Can H₆⁵⁺ as a piece of the triangular lattice hold together at any size?

Nuclei 1–6, each of charge 1, are fixed in the xy plane at (0,0), (1,1), (1,3), (2,2), (3,1) and (5,1), with x in units of 0.5a and y in units of 0.5a√3. An electron in ℝ³, at distances r₁, …, r₆ from them, has H = −½Δ − 1/r₁ − … − 1/r₆ in atomic units. Does its ground energy E(a), plus the nuclear repulsion, ever fall below hydrogen's −0.5? If the charges are multiplied by t, below which t* does some size fall under the scaled atom's −0.5t²?

Bounds are rounded outwards (lower ones down, upper ones up), with coefficients of −1/a² rounded up and sizes after "up to" rounded down. The gap comes from the printed bounds.

The point group C₃h makes the sites within {1,3,6} and {2,4,5} equivalent. The repulsion is u/a with u = 6/1 + 3/1.73 + 3/2 + 3/2.65, which with exact distances is between 10.3 and 10.4. So H₆⁵⁺ can be bound only where B = a(−0.5 − E) exceeds u.

Large a. For any vector field F, ‖∇ψ + Fψ‖² ≥ 0 shows that E is above the least value of W = potential + ½div F − ½F². Take F radial, of size Z(1 − r²/(0.5a)²), within 0.5a of each nucleus Z, and zero elsewhere. There the other charges Z′, at distances xa, attract by at most Φ/a + Gr/a², with Φ = Σ Z′/x and G = Σ Z′/(x(x − 0.5)). So W ≥ −Z²/2 − Φ/a − Gr/a² + (Z²r²/2 − 2Zr)/(0.5a)². Minimizing over r leaves −Z²/2 − Φ/a − (2 + 0.25G/Z)²/(0.5a²). Outside, W is harmonic, and it jumps up on leaving a sphere, so it is no lower. With exact distances and Φ and G rounded up, E is above the least of these:
site 1: Φ = 1/1 + 1/1.73 + 1/2 + 2/2.65 ≈ 2.84 and G = 1/(1×0.5) + 1/(1.73×1.23) + 1/(2×1.5) + 2/(2.65×2.15) ≈ 3.16, giving −0.5 − 2.84/a − 15.6/a²;
site 2: Φ = 3/1 + 1/1.73 + 1/2 ≈ 4.08 and G = 3/(1×0.5) + 1/(1.73×1.23) + 1/(2×1.5) ≈ 6.81, giving −0.5 − 4.08/a − 27.5/a².

Small a. E rises with a (Lieb–Simon) from the united atom's −18, so B ≤ u up to a = 10.3/17.5 ≥ 0.58. Birman–Schwinger floors carry that on. They keep 3 shells of Sturmians a site, and overstate the attraction by giving all later shells the next one's strength, 1/4:
E(0.58) ≥ −6.56 covers a ≤ 10.3/6.06, so up to 1.6.
E(1.6) ≥ −3.44 covers a ≤ 10.3/2.94, so up to 3.5.
E(3.5) ≥ −2.56 covers a ≤ 10.3/2.06, so up to 5.
From 5 on, the large-a formula gives B ≤ 9.6 ≤ 10.3. So no size of this H₆⁵⁺ is bound. With 1 and 2 shells the steps only get to 1.8 and 3.3. It takes 3 steps with 3 shells (30 ms) and 3 steps with 4 shells (60 ms).

Charges times t, at size a/t, have t² times the energy and t³ times the repulsion, so t* = sup B/u. (Below it the cluster beats one atom and bare nuclei, though it may still break up in other ways.) The floors below use 13 shells, or where starred Neumann bracketing with a sphere around each nucleus. Between rows E rises, and a²E lies above its chord, being a minimum of functions linear in a. That gives a ceiling on B throughout the stretch from the row before. The last column, from Gaussians, is uncertified.
a | E ≥ | B ≤ | B ≤, throughout | B ≈
0.5 | −7.133 | 3.32 | 3.57 | 3.32
1 | −4.535 | 4.04 | 4.04 | 4.03
1.5 | −3.387 | 4.34 | 4.34 | 4.33
2 | −2.731 | 4.47 | 4.47 | 4.46
2.5 | −2.304 | 4.51 | 4.52 | 4.50
3 | −2.004 | 4.52 | 4.53 | 4.50
4 | −1.613 | 4.46 | 4.53 | 4.42
5 | −1.377 | 4.39 | 4.46 | 4.32
6 | −1.228 | 4.37 | 4.40 | 4.22
8 | −1.067 | 4.54 | 4.56 | 4.12
10 | −0.9940 | 4.94 | 4.94 | 4.09
12 | −0.9573 | 5.49 | 5.49 | 4.08
15 | −0.8867* | 5.81 | 5.81 | 4.08
20 | −0.7694* | 5.39 | 5.83 | 4.08
Beyond 20, the large-a formula gives B ≤ 5.46. At a = 2.5 a Sturmian trial function has E ≤ −2.294, so B reaches 4.48. The ceiling 5.83 comes from 15 ≤ a ≤ 20, where B is really about 4.08, so most of the slack there is in the floors. So 4.48/10.4 ≤ t* ≤ 5.83/10.3, or t* is in [0.430, 0.567], a gap of 32% of the lower end.